Does a stack of three dielectric layers reflect at every angle up to 90°?

An infinite stack of period 1 has thicknesses d = 0.3, 0.1 and 0.6 and permittivities ε = 12.5, 2.5 and 4. Let ν be the period over the vacuum wavelength, and λ = (2πν)². Light that has angle θ in vacuum obeys −(p u′)′ = λ w u, with p = 1 and w = ε − sin²θ for TE waves, or p = 1/ε and w = 1 − sin²θ/ε for TM waves. The first gap runs from ν₁ to ν₂. Is any frequency in it for both polarizations and all θ ≤ 90°?

Bounds are rounded outwards (lower ones down, upper ones up). Percentages come from the printed numbers.

As θ grows w falls, so by min–max every edge rises, and only ν₂ at 0° and ν₁ at 90° matter. At 0° the two polarizations have the same bands, so start there with TE. The edges are the two lowest antiperiodic eigenvalues λⱼ = 1/xⱼ, and by Hadamard's theorem the period's transfer matrix has (2 + tr T)/4 = Π(1 − λxⱼ). A layer with r = d/p, m = wd and φ² = λrm multiplies (u, pu′) by [[cos φ, r sin φ/φ], [−λm sin φ/φ, cos φ]]. The running product T is a power series with exact rational coefficients, shown here cut short and rounded:

through layer | r | m | T₁₁ | T₁₂ | T₂₁ | T₂₂
1 | 0.3 | 3.75 | 1 − 0.5625λ + 0.052734λ² | 0.3 − 0.05625λ | −3.75λ + 0.703125λ² | 1 − 0.5625λ + 0.052734λ²
2 | 0.1 | 0.25 | 1 − 0.95λ + 0.13167λ² | 0.4 − 0.11667λ | −4λ + 0.89167λ² | 1 − 0.65λ + 0.074167λ²
3 | 0.6 | 2.4 | 1 − 4.07λ + 2.0131λ² | 1 − 0.93867λ | −6.4λ + 6.6277λ² | 1 − 2.33λ + 1.1390λ²

The full, unrounded product has
(2 + tr T)/4 ≈ 1 − 1.6 λ + 0.78800833 λ² − 0.15466074 λ³ + 0.016235427 λ⁴ − 0.0010591990 λ⁵ + …

The xⱼ are the Green's operator's eigenvalues, all positive, and Newton's identities give its traces sₙ = Σ xⱼⁿ:
s₁ = Σr Σm/4 = 1×6.4/4 = 1.6
s₂ ≈ 1.6 s₁ − 0.78800833 × 2 ≈ 0.98398334
s₃ ≈ 1.6 s₂ − 0.78800833 s₁ + 0.15466074 × 3 ≈ 0.77754224
s₄ ≈ 1.6 s₃ − 0.78800833 s₂ + 0.15466074 s₁ − 0.016235427 × 4 ≈ 0.65119599
s₅ ≈ 1.6 s₄ − 0.78800833 s₃ + 0.15466074 s₂ − 0.016235427 s₁ + 0.0010591990 × 5 ≈ 0.56070673

Since x₁ ≤ s₁, ν₁ ≥ 0.125 (Lyapunov, Krein). The ratio sₙ/sₙ₋₁ bounds x₁ from below, being a weighted mean of the xⱼ. Likewise the roots of (s₃ − xs₂)(s₅ − xs₄) = (s₄ − xs₃)² are Ritz values, and bound x₁ and x₂ from below. From these s₂ to s₅, x² − 1.254175x + 0.3292514 ≈ 0, so x₁ ≥ 0.88004 and x₂ ≥ 0.374. Each leaves less of s₅ for the other: x₁⁵ + x₂⁵ ≤ s₅, with x₂ ≤ x₁, gives x₁ ≤ 0.88840 and x₂ ≤ 0.506. The exact traces confirm all four. Without rounding, in terms of ν = 1/(2π√x), and ending at other traces, against a true gap of about 0.07239 (uncertified, from the roots of 2 + tr T):

last trace | ν₁ | ν₂ | share of the gap proved
1 | ≥ 0.125 | ≥ 0.177 | none
2 | [0.159, 0.203] | ≥ 0.190 | none
3 | [0.165, 0.180] | ≥ 0.196 | 22.1%
4 | [0.1679, 0.1728] | [0.205, 0.405] | 44.5%
5 | [0.16885, 0.16966] | [0.223, 0.261] | 73.7%
6 | [0.169082, 0.169154] | [0.2372, 0.2442] | 94.0%
7 | [0.1691047, 0.1691103] | [0.2407, 0.2420] | 98.9%
8 | [0.1691065, 0.1691070] | [0.24137, 0.24157] | 99.8%
9 | [0.1691066, 0.1691067] | [0.241477, 0.241508] | 99.97%

For TM at 90°:

through layer | r | m | T₁₁ | T₁₂ | T₂₁ | T₂₂
1 | 3.75 | 0.276 | 1 − 0.5175λ + 0.044634λ² | 3.75 − 0.646875λ | −0.276λ + 0.04761λ² | 1 − 0.5175λ + 0.044634λ²
2 | 0.25 | 0.06 | 1 − 0.594λ + 0.0606λ² | 4 − 0.805λ | −0.336λ + 0.08088λ² | 1 − 0.75λ + 0.0879λ²
3 | 2.4 | 0.45 | 1 − 1.9404λ + 0.769224λ² | 6.4 − 5.197λ | −0.786λ + 0.61062λ² | 1 − 3.09λ + 1.2278λ²

The full, unrounded product has
(2 + tr T)/4 ≈ 1 − 1.2576 λ + 0.4992435 λ² − 0.07920458 λ³ + 0.006728252 λ⁴ − 0.0003554906 λ⁵ + …

s₁ = Σr Σm/4 = 6.4×0.786/4 = 1.2576
s₂ ≈ 1.2576 s₁ − 0.4992435 × 2 ≈ 0.5830708
s₃ ≈ 1.2576 s₂ − 0.4992435 s₁ + 0.07920458 × 3 ≈ 0.3430350
s₄ ≈ 1.2576 s₃ − 0.4992435 s₂ + 0.07920458 s₁ − 0.006728252 × 4 ≈ 0.2130012
s₅ ≈ 1.2576 s₄ − 0.4992435 s₃ + 0.07920458 s₂ − 0.006728252 s₁ + 0.0003554906 × 5 ≈ 0.1361102

From these s₂ to s₅, x² − 0.965231x + 0.202560 ≈ 0, so x₁ ≥ 0.65685 and x₂ ≥ 0.308. Then x₁ ≤ 0.66834 and x₂ ≤ 0.425. The exact traces confirm all four. Without rounding, in terms of ν = 1/(2π√x), and ending at other traces, against a true gap of about 0.067464:

last trace | ν₁ | ν₂ | share of the gap proved
1 | ≥ 0.141 | ≥ 0.200 | none
2 | [0.182, 0.234] | ≥ 0.216 | none
3 | [0.190, 0.208] | ≥ 0.221 | 19.3%
4 | [0.1931, 0.2008] | [0.227, 0.473] | 38.8%
5 | [0.1946, 0.1964] | [0.244, 0.287] | 70.6%
6 | [0.19519, 0.19537] | [0.2581, 0.2660] | 93.0%
7 | [0.195252, 0.195268] | [0.2619, 0.2632] | 98.8%
8 | [0.1952576, 0.1952589] | [0.26260, 0.26280] | 99.8%
9 | [0.1952580, 0.1952582] | [0.262704, 0.262734] | 99.97%

So ν₁ at 90° lies in [0.1952580, 0.1952582] for TM, and nine traces likewise put it in [0.17942, 0.17943] for TE, against [0.241477, 0.241508] for ν₂ at 0°. Hence 0.1952582 < ν < 0.241477 is in the gap throughout, which is 64% of the gap proved at 0°.